27 electrons in a two-dimensional parabolic dot

N = 27 electrons have H = Σ½(pᵢ² + rᵢ²) + ΣV(rᵢⱼ) on ℝ², in oscillator units, with V = 0.5/r for each of 351 pair distances r. The ratio of the oscillator length to the effective Bohr radius is thus 0.5. E is the ground-state energy.

Bounds are rounded outwards (lower ones down, upper ones up), and the constants in the Onsager bound in the safe direction. Gaps come from the printed numbers.

Filling shells gives 2 × 1 + 4 × 2 + 6 × 3 + 8 × 4 + 7 × 5 = 95 for V = 0, of which 94 is internal. Keeping fractions x of the internal kinetic energy and y of the trap leaves 94√(xy).

Tangent: convexity in r² gives 1/r ≥ 3/(2 × 3.1) − r²/(2 × 3.1³). Over 351 pairs that uses 27 × 0.5/3.1³ = 0.45316 of the trap, so E ≥ 1 + 94√0.54684 + 263.25/3.1, at least 155.43.

Pairs: give them 0.05 of the kinetic energy and 0.47 of the trap, as 0.1p²/27 + 0.47r²/54 + 0.5/r each. Its levels are certified to be at least 0.2547 if even and 0.2551 if odd, and the Young diagram [2¹³,1] allows the most even pairs, (351 − 156)/2 = 97.5. So E ≥ 1 + 94√(0.95 × 0.53) + 97.5 × 0.2547 + 253.5 × 0.2551 ≥ 157.20. Giving them everything, as Hall and Post do, yields 137.32.

Onsager: centre a countercharge 27 on the centre of mass, ρ = 0, with surface density ∝ √(4² − ρ²). In the plane its potential is at least 20.25π(1 − ρ²/32)/4, and its self-energy is 218.7π/4. Spreading each electron on a sphere of radius 4/√81 costs at most √81/4. As field energy is positive, ΣV + 0.49701 × ½Σρᵢ² ≥ 0.5 × (257.649 − 60.750) up to rounding, so E ≥ 1 + 94√0.50299 + 98.449, at least 166.11.

From above, average the C(10, 7) determinants of least quanta at internal frequency Ω. By relative quanta q, with 1/r in units of √(πΩ/2):
q | pairs | ⟨1/r⟩ | product
0 | 3657/128 | 1 | 28.570
1 | 3389/32 | 1/2 | 52.953
2 | 2255/64 | 1/2 | 17.617
3 | 1431/16 | 3/8 | 33.539
4 | 735/32 | 3/8 | 8.613
5 | 1485/32 | 5/16 | 14.502
6 | 581/64 | 5/16 | 2.837
7 | 49/4 | 35/128 | 3.350
8 | 147/128 | 35/128 | 0.314
The sum is 162.295, so the energy is 1 + 47(Ω + 1/Ω) + 101.703√Ω, and Ω = 0.65 gives E ≤ 185.86.

Relative to the shift 185.86 − 95, the gaps are 33% for the tangent, 32% for pairs and 22% for Onsager, so 166.11 ≤ E ≤ 185.86.

For other N:
N | free | tangent point | tangent bound | radius | Onsager | Ω | upper
13 | 32 | 2.55 | 48.11 | 3.4 | 48.41 | 0.7 | 56.10
26 | 90 | 3.1 | 146.44 | 3.95 | 156.02 | 0.66 | 174.85
28 | 100 | 3.15 | 164.55 | 4.05 | 176.39 | 0.65 | 197.06
54 | 266 | 3.75 | 472.32 | 4.8 | 531.53 | 0.6 | 578.56